Choosing moments to bound the energy of a C₁₆H₁₂ hydrocarbon with three hexagons in the Hubbard model

The molecule is C₁₆H₁₂, with the SMILES C=C1C=C2C=C3C=CC=CC3=CC2=CC1=C. Its 16 carbons, numbered in that order, have one π orbital each, and the 18 bonds are 1–2–…–16, 2–15, 4–13 and 6–11. The Hamiltonian is H = −t Σ hᵢⱼ + U Σ nᵢ↑nᵢ↓, where hᵢⱼ = Σσ (c†ᵢσ cⱼσ + h.c.) hops along a bond. Here t = 1 and U = 2, so energies are in units of t.

E₀ is the lowest energy of this finite lattice model with 16 π electrons. Which of 12 families of constraints raise a lower bound on it most cheaply?

Bounds are rounded outwards (lower ones down, upper ones up). Unless stated otherwise, gaps and percentages come from the printed numbers.

The Hückel levels are ±2.4448, ±2.1116, ±1.6180, ±1.4448, ±1.1116, ±1.1088, ±0.6180 and ±0.1088, so 16 free electrons close a shell below a gap of 0.2176, at a total of −21.13. With the interaction, the best determinant found, which breaks spin symmetry with |n↑ − n↓| up to 0.69, gives E₀ ≤ −13.479, and a matrix-product state of bond dimension 200 gives E₀ ≤ −14.401. Their difference, 0.922, serves as the correlation energy.

A ground state makes the matrix ⟨A†B⟩ positive semidefinite for A, B in any list of operators, and has ⟨A†(Σnᵢ − 16)⟩ = 0, so the least ⟨H⟩ under these conditions is a lower bound. The first list has 1, cᵢσ, nᵢ, nᵢ↑nᵢ↓, cᵢ↑cᵢ↓, the spins Sᵢ and their adjoints. Averaging over spin rotations, particle–hole conjugation and the twofold symmetry of H leaves 300 unknown moments, and the bound is −21.133, which up to rounding is no better than dropping the interaction. No state has the optimal moments found. They make atom 2 empty, single and double with probabilities p₀ = 0.000, p₁ = 1.000 and p₂ = 0.000, for which Cauchy–Schwarz limits √(⟨h₁₂⟩² + ⟨h₂₃⟩² + ⟨h₂,₁₅⟩²) to √(8p₁)(√p₀ + √p₂) = 0.00, yet they have √(1.491² + 1.049² + 0.745²) = 1.97.

At atom 2 the equations of motion are
  [c₂↑, H] = −c₁↑ − c₃↑ − c₁₅↑ + 2n₂↓c₂↑,
  [n₂↓c₂↑, H] = 2n₂↓c₂↑ − (n₂↓c₁↑ − S⁻₂c₁↓ + c†₁↓c₂↑c₂↓) − (n₂↓c₃↑ − S⁻₂c₃↓ + c†₃↓c₂↑c₂↓) − (n₂↓c₁₅↑ − S⁻₂c₁₅↓ + c†₁₅↓c₂↑c₂↓).
They suggest some of these 12 candidates, each taken together with adjoints, spin-rotated images and i ↔ j:
- Hubbard operators: nᵢ↓cᵢ↑ on the 16 atoms
- hops: Σσ c†ᵢσ cⱼσ on the 18 bonds
- triplet pairs: cᵢ↑cⱼ↑ on the 18 bonds
- spin-dressed electrons: Sᶻᵢcⱼ↑ + S⁻ᵢcⱼ↓ on the 18 bonds
- charge-dressed electrons: nᵢcⱼ↑ on the 18 bonds
- pair-dressed holes: c†ⱼ↓cᵢ↑cᵢ↓ on the 18 bonds
- exchange operators: Sᵢ·Sⱼ on the 18 bonds
- spin twists: Sᵢ×Sⱼ on the 18 bonds
- distant spin dressings: Sᶻᵢcₖ↑ + S⁻ᵢcₖ↓ on the 26 pairs i, k two bonds apart
- distant hops: c†ᵢσ cₖσ′ on the 26 pairs i, k two bonds apart
- two-site density matrices: ρ ⪰ 0 on the 18 bonds
- three-site density matrices: ρ ⪰ 0 on the 26 connected triples

Each round tries every candidate left. The table gives the share of the remaining gap that it closes, and in brackets the moments that it adds. Of those that close at least 2% and a third of the round's largest share, the best per added moment is kept. A row ends when its family is kept, and too large means over 3500 moments. We stop after five rounds. Figures for sets whose bounds aren't printed use unrounded values.

candidate | round 1 | round 2 | round 3 | round 4 | round 5
Hubbard operators | 87% (92)
hops | 37% (292) | 0% (292) | 0% (292) | 0.1% (266) | 0.1% (253)
triplet pairs | 0% (83) | 0% (83) | 0% (83) | 0% (83) | 0% (70)
spin-dressed electrons | 0% (284) | 52% (399)
charge-dressed electrons | 53% (284) | 16% (399) | 5% (653) | 6% (999)
pair-dressed holes | 42% (260) | 7% (386) | 3% (666) | 3% (1012) | too large
exchange operators | 0% (209) | 0% (209) | 0% (209) | 0% (209) | 0% (209)
spin twists | 0% (83) | 0% (83) | 2% (83) | 1% (83) | 0.3% (83)
distant spin dressings | 0% (501) | 36% (683) | 40% (1099)
distant hops | 0% (988) | 0% (962) | 5% (914) | 0.1% (854) | too large
two-site density matrices | 27% (11) | 0% (0) | 0% (0) | 0% (0) | 0.1% (0)
three-site density matrices | 60% (479) | 9% (442) | 13% (377) | 1% (351) | 7% (286)

round | added | moments | largest block | seconds for the kept set | E₀ ≥ | gap/correlation energy
1 | Hubbard operators | 392 | 16 | 0.2 | −15.260 | 93%
2 | spin-dressed electrons | 791 | 34 | 0.7 | −14.812 | 45%
3 | distant spin dressings | 1890 | 60 | 4.5 | −14.646 | 27%
4 | charge-dressed electrons | 2889 | 78 | 15 | −14.631 | 25%
5 | three-site density matrices | 3175 | 78 | 28 | −14.616 | 23%

The spin-dressed electrons work together with the Hubbard operators: they raise the bound by under 0.001 in round 1, but by 0.448 in round 2. Once the Hubbard operators are in, the gain from three-site density matrices falls from 4.014 to 0.074. Leaving one family out of the final set multiplies its gap by 3.0 (Hubbard operators), 1.84 (spin-dressed electrons), 1.50 (distant spin dressings), 1.13 (charge-dressed electrons) and 1.07 (three-site density matrices).

Here are some uncertified moments of the optima found, beside the symmetry-averaged trial state's. Spin correlations are left out where the energy needn't fix them yet.

moment | round 1 | round 2 | round 5 | trial state
⟨n₁↑n₁↓⟩ | 0.086 | 0.107 | 0.112 | 0.117
⟨n₂↑n₂↓⟩ | 0.169 | 0.179 | 0.183 | 0.188
⟨n₃↑n₃↓⟩ | 0.120 | 0.144 | 0.154 | 0.162
⟨n₄↑n₄↓⟩ | 0.166 | 0.181 | 0.186 | 0.195
⟨n₅↑n₅↓⟩ | 0.128 | 0.152 | 0.159 | 0.172
⟨n₆↑n₆↓⟩ | 0.167 | 0.182 | 0.187 | 0.196
⟨n₇↑n₇↓⟩ | 0.143 | 0.161 | 0.167 | 0.176
⟨h₁₂⟩ | 1.299 | 1.295 | 1.278 | 1.287
⟨h₂₃⟩ | 1.055 | 1.047 | 1.056 | 1.045
⟨h₂,₁₅⟩ | 0.778 | 0.784 | 0.783 | 0.780
⟨h₃₄⟩ | 1.100 | 1.123 | 1.134 | 1.118
⟨h₄₅⟩ | 1.107 | 1.102 | 1.101 | 1.103
⟨h₄,₁₃⟩ | 0.877 | 0.877 | 0.863 | 0.886
⟨h₅₆⟩ | 1.100 | 1.135 | 1.141 | 1.155
⟨S₁·S₂⟩ | – | −0.315 | −0.292 | −0.289
⟨S₂·S₃⟩ | – | −0.214 | −0.183 | −0.176
⟨S₂·S₁₅⟩ | – | −0.116 | −0.091 | −0.092
⟨S₃·S₄⟩ | – | −0.236 | −0.210 | −0.197
⟨S₄·S₅⟩ | – | −0.219 | −0.196 | −0.184
⟨S₄·S₁₃⟩ | – | −0.130 | −0.104 | −0.111

With the multipliers checked in interval arithmetic, the families kept give −14.616 ≤ E₀ ≤ −14.401. For other values of U, here is the bracket with the first list and Hubbard operators, and the share of it that one more family closes.

U | 1 | 4 | 8 | 16
E₀ ≤ | −17.455 | −9.934 | −5.643 | −2.934
E₀ ≥ | −17.806 | −11.614 | −7.557 | −4.261
hops | 0% | 0% | 0% | 0%
triplet pairs | 0% | 0% | 0% | 0%
spin-dressed electrons | 47% | 52% | 53% | 56%
charge-dressed electrons | 14% | 18% | 19% | 16%
pair-dressed holes | 8% | 6% | 4% | 2%
exchange operators | 0% | 0% | 0% | 0%
spin twists | 0% | 0% | 0% | 0%
distant spin dressings | 45% | 26% | 18% | 10%
distant hops | 0% | 0% | 0% | 0%
two-site density matrices | 0% | 0% | 0% | 0%
three-site density matrices | 4% | 14% | 24% | 33%